Freezing one spin at a time: a lower bound for a 14-site piece of the square lattice in the Hubbard model

The sites, with one orbital each, lie on a square grid:

 1   2       3   4
 5   6   7   8   9
    10  11  12
    13  14

The 18 nearest-neighbour bonds are 1–2, 3–4, 5–6–7–8–9, 10–11–12, 13–14, 1–5, 2–6, 3–8, 4–9, 6–10, 7–11, 8–12, 10–13 and 11–14. The Hamiltonian is H = −t Σ hᵢⱼ + U Σ nᵢ↑nᵢ↓, where hᵢⱼ = Σσ (c†ᵢσ cⱼσ + h.c.) hops along a bond. Here t = 1 and U = 1, so energies are in units of t.

We bound E₀, the lowest energy of this finite lattice model with 12 electrons, from below using only 14×14 matrices.

Bounds are rounded outwards (lower ones down, upper ones up), unless marked “about”. Gaps and percentages come from the printed numbers.

The one-electron levels are ±2.8786, ±2.1621, ±1.8586, ±1.0859, ±0.6369 and 0 (four times), so 12 free electrons leave an open shell, with two in the four orbitals at 0. Minimizing the one-body part and the interaction separately gives about −17.24. From above, the best determinant found, with Sᶻ = 1, gives −14.896 and a matrix-product state of bond dimension 200 gives E₀ ≤ −15.076, a correlation energy of 0.180.

Every multiplet has a state with six electrons of each spin. Write H = H↑ + H↓, where H↑ has the up spins' one-body terms and half of the interaction. The down electrons don't move in H↑ (a Falicov–Kimball model), so its minimum is found by freezing them on six sites, raising those by 0.5, and filling the lowest six levels. H↓ has the same minimum. There are 3,003 patterns, in 1,629 symmetry classes, and all were bounded in interval arithmetic in 0.06 s. These are the lowest eight and the highest two. A bond is cut if just one of its ends holds a frozen electron.

frozen on | equivalent patterns | bonds cut | moving electrons there | energy ≥
{2, 3, 5, 7, 9, 12} | 1 | 13 | 1.39 | −7.8432
{2, 3, 5, 9, 10, 14} | 1 | 13 | 1.40 | −7.8403
{2, 3, 5, 9, 12, 14} | 1 | 12 | 1.40 | −7.8365
{2, 3, 5, 9, 10, 12} | 1 | 13 | 1.42 | −7.8309
{2, 3, 5, 7, 9, 10} | 1 | 14 | 1.43 | −7.8305
{2, 3, 5, 7, 9, 14} | 1 | 13 | 1.43 | −7.8294
{2, 3, 5, 9, 11, 13} | 1 | 14 | 1.46 | −7.8226
{2, 3, 5, 8, 9, 13} | 1 | 10 | 1.49 | −7.8116
{1, 6, 7, 10, 13, 14} | 1 | 8 | not unique | −7.4430
{1, 6, 7, 10, 12, 14} | 1 | 12 | not unique | −7.4274

With {2, 3, 5, 7, 9, 12} frozen, the filled levels are −2.731, −1.956, −1.705, −0.912, −0.539 and 0, and the next is 0.221. Before rounding, the filled levels add up to the table's first energy, so E₀ ≥ 2×(−7.8432) = −15.6864. That closes 72% of the distance from −17.24 to the upper bound and leaves 339% of the correlation energy.

Nothing yet makes the frozen and the moving electrons share one density, as the two spins do at Sᶻ = 0 in any multiplet. Adding Σ wᵢ(nᵢ↑ − nᵢ↓) to H↑ and subtracting it from H↓ leaves H unchanged, and keeps the halves mirror images. A moving electron now pays wᵢ and a frozen one −wᵢ. The table gives mean densities per spin and site for the pattern above, each rounded on its own, and tuned values of w, with w₁ = 0.

equivalent sites | frozen | moving | trial state | w
1 | 0 | 0.58 | 0.48 | 0
2, 5 | 1 | 0.21 | 0.50 | −0.08
3, 9 | 1 | 0.21 | 0.49 | −0.08
4 | 0 | 0.69 | 0.39 | −0.05
6 | 0 | 0.54 | 0.48 | 0.01
7 | 1 | 0.28 | 0.38 | −0.04
8 | 0 | 0.66 | 0.38 | −0.05
10 | 0 | 0.42 | 0.38 | −0.04
11 | 0 | 0.66 | 0.38 | −0.04
12 | 1 | 0.26 | 0.38 | −0.05
13 | 0 | 0.64 | 0.38 | −0.04
14 | 0 | 0.42 | 0.38 | −0.04

lowest patterns now | bonds cut | filled levels' sum ≥ | Σw over the pattern | energy ≥
{1, 3, 9, 10, 11, 14} | 11 | −7.9652 | −0.28 | −7.6852
{1, 3, 6, 9, 11, 13} | 16 | −7.9152 | −0.23 | −7.6852
{1, 3, 7, 9, 12, 13} | 13 | −7.9737 | −0.29 | −7.6837
{1, 3, 6, 9, 10, 14} | 13 | −7.9136 | −0.23 | −7.6836
{2, 3, 5, 9, 10, 14} | 13 | −8.0833 | −0.4 | −7.6833
{1, 3, 6, 10, 11, 14} | 11 | −7.8724 | −0.19 | −7.6824

So E₀ ≥ 2×(−7.6852) = −15.3704, and the gap shrinks by 52%, to 164% of the correlation energy. For other U and electron numbers N the same steps give:

U | N | a lowest pattern at w = 0 | bonds cut | E₀ ≥ | with tuned w | E₀ ≤ (determinant)
−4 | 12 | {1, 4, 6, 8, 11, 13} | 18 | −34.404 | −33.813 | −31.667
0.5 | 12 | {2, 3, 5, 7, 9, 12} | 13 | −16.421 | −16.249 | −16.062
2 | 12 | {2, 3, 5, 7, 9, 12} | 13 | −14.425 | −13.912 | −12.638
4 | 12 | {2, 3, 5, 9, 12, 14} | 12 | −12.569 | −11.849 | −9.339
8 | 12 | {2, 3, 5, 9, 12, 14} | 12 | −10.464 | −9.790 | −6.485
16 | 12 | {1, 2, 5, 12, 13, 14} | 6 | −9.343 | −8.655 | −5.350
1 | 6 | {7, 12, 13} | 7 | −13.419 | −13.218 | −13.106
1 | 8 | {1, 2, 3, 12} | 6 | −15.183 | −14.966 | −14.788
1 | 10 | {2, 3, 5, 9, 12} | 10 | −16.010 | −15.633 | −15.381
1 | 14 | {2, 4, 5, 6, 8, 11, 13} | 16 | −14.930 | −14.930 | −14.194
1 | 16 | {1, 4, 6, 8, 10, 11, 13, 14} | 13 | −13.687 | −13.371 | −12.896
1 | 18 | {1, 4, 6, 7, 8, 10, 11, 13, 14} | 10 | −12.010 | −11.633 | −11.381